Error bounds on the electron repulsion of SiSe

SiSe has a bond of 2.07 Å, with z pointing from Si to Se. Ĥ is the Coulomb Hamiltonian of 10 electrons (38 more are frozen) in 8 orbitals: 10σ² 11σ² 12σ² 5π⁴ of Hartree–Fock (RHF) in cc-pVTZ, and the span of their 3 most occupied MP2 natural virtuals. Its rounded integrals define a finite-basis problem, not the continuum one. Energies are in mEh, with totals counted from E(RHF) = −2688.847 Eh. The Fock levels are 10σ −897 (79% on Se), 11σ −567 (59% on Si), 12σ −376 (58% on Si), 5π −364 (80% on Se), 6π 106 (74% on Si) and 13σ 356 (59% on Si). Percentages are uncertified weights of orbitals on atoms and, below, of vectors in excitations i → a of the RHF determinant (only the largest are listed).

ψ is the lowest of 328 ¹A₁ states (in C₂v), and A is the electron repulsion, Σ1/r_ij over pairs of the 10 active electrons (in Eh). Operators are projected on these states. Enclose ⟨A⟩ in ψ from the means E, a and standard deviations σ, Δ of Ĥ, A in trial states φ: configuration interaction truncated by excitation rank. A sharp floor under the second level may be used. Bounds are rounded outwards. Widths are taken from the printed bounds; other table entries, intermediate steps and diagnostics use unrounded values.

As an exception, ratios quoted in the text come from the printed numbers. Bounds on sin θ are rounded up, and the worst-case cos θ down.

On the ¹A₁ states, verified factorizations give A₋ = 12.54 ≤ A ≤ A₊ = 17. The determinant's Δ² = 0.588² is 36% 5π → 6π, 23% 11σ → 13σ and 16% 12σ → 13σ, and its σ² = 265² is 32% 5π² → 6π², 24% 12σ 5π → 6π 13σ and 9.6% 11σ 5π → 6π 13σ. The second ¹A₁ level (94% 5π → 6π), rounded down, is β = 150. A verified Cholesky factorization of Ĥ − β plus a rank-one term proves that only ψ lies below it (this step needs the whole matrix, and is not timed below).

Write ψ = φ cos θ + χ sin θ, with χ ⊥ φ. Any admixture of levels above β adds to the spread of φ's energy, so (Temple, Eckart) tan θ ≤ σ/(β − E), which for CISD is 94.96/(150 + 61.6): at worst, sin θ = 0.4095 and cos θ = 0.9123. If B ⪰ 0 has mean b in φ, Cauchy–Schwarz gives ⟨B⟩ ≥ ⟨ψ|B|φ⟩²/b ≥ (b cos θ − Δ sin θ)²/b for a positive bracket (Weinhold). Here a = 13.776 and Δ = 0.5065. For B = A − 12.54 the bracket is 1.236×0.9123 − 0.5065×0.4095 = 0.920, so ⟨A⟩ ≥ 12.54 + 0.920²/1.236 ≈ 13.22. For B = 17 − A the bracket is 3.224×0.9123 − 0.5065×0.4095 = 2.734, so ⟨A⟩ ≤ 17 − 2.734²/3.224 ≈ 14.69.

The same steps for each trial state, with the milliseconds taken to find it, give:
φ | dimension | ms | E | σ | a | Δ | sin θ ≤ | lower | upper
RHF | 1 | <0.1 | 0.0 | 265 | 13.895 | 0.588 | 0.871 | 12.55 | 16.67
CISD | 44 | 0.2 | −61.6 | 95.0 | 13.776 | 0.507 | 0.410 | 13.22 | 14.69
CISDT | 127 | 0.5 | −63.3 | 75.3 | 13.784 | 0.503 | 0.333 | 13.35 | 14.45
CISDTQ | 251 | 2 | −66.3 | 23.9 | 13.771 | 0.498 | 0.110 | 13.65 | 13.92
CISDTQ5 | 309 | 3 | −66.5 | 7.55 | 13.771 | 0.498 | 0.0349 | 13.735 | 13.810

The RHF value, 13.89499, is first excluded by CISDTQ5, and that proves that correlation in this space lowers ⟨A⟩ by 0.084 to 0.160 Eh. The width at CISDTQ5 is 60% of 0.124, the distance from RHF's 13.895 to the uncertified true 13.771.

Diagonalization (uncertified) gives E₀ = −66.57 and ⟨A⟩ = 13.7713, and locates the slack. For some of the trial states, the table compares the bound on sin θ that an exact E₀ would allow with the true value, and then shows what the error χ is made of and how much it changes ⟨A⟩:
φ | E − E₀ | Eckart's √((E − E₀)/(β − E₀)) | true sin θ | χ | unsigned cosine of χ and (A − a)φ | linear term, sin 2θ ⟨χ, Aφ⟩ | ⟨A⟩ − a
CISD | 5.0 | 0.16 | 0.059 | 55% quadruples | 0.093 | −0.0056 | −0.0046
CISDT | 3.3 | 0.13 | 0.048 | 83% quadruples | 0.29 | −0.014 | −0.013
CISDTQ | 0.25 | 0.034 | 0.011 | 83% 5-fold excitations | 0.0084 | 9.4×10⁻⁵ | 0.00014
CISDTQ5 | 0.023 | 0.011 | 0.0032 | 97% 6-fold excitations | 0.062 | −0.00019 | −0.00019

At CISDT, the bound on sin θ is 6.9 times the truth: it allows for an error only 217 above E₀, while the root-mean-square excitation is 1570. For CISDT, (A − a)φ is 79% singles and χ mainly quadruples, and taking the two as parallel overstates the linear term 3.4-fold.

With CISDTQ5's sin θ ≤ 0.0349, other observables are bounded too:
observable | range | RHF | a | Δ | lower | upper
kinetic energy, ½Σp² over the 10 active electrons (in Eh) | [15.9, 27.9] | 19.27 | 19.31 | 1.61 | 19.19 | 19.44
dipole moment μ_z, Σqz over all charges q, about the centre of nuclear charge (in D) | [−30.5, 36.5] | −2.1 | −1.5 | 7.70 | −2.1 | −0.9

Varying Si–Se, with new orbitals, CISDTQ5 gives:
Si–Se | β − E | σ | sin θ ≤ | range | a | Δ | lower | upper
1.80 Å | 280 | 6.63 | 0.0237 | [13.15, 17.66] | 14.427 | 0.451 | 14.404 | 14.451
2.07 Å | 217 | 7.55 | 0.0349 | [12.54, 17] | 13.771 | 0.498 | 13.735 | 13.810
2.40 Å | 156 | 7.47 | 0.0479 | [11.87, 16.28] | 13.08 | 0.543 | 13.02 | 13.15
2.80 Å | 110 | 9.16 | 0.0832 | [11.21, 15.48] | 12.40 | 0.553 | 12.29 | 12.51
3.30 Å | 109 | 4.82 | 0.0442 | [10.73, 14.66] | 11.81 | 0.531 | 11.75 | 11.86

So ⟨A⟩ falls at each step from 1.80 Å to 3.30 Å.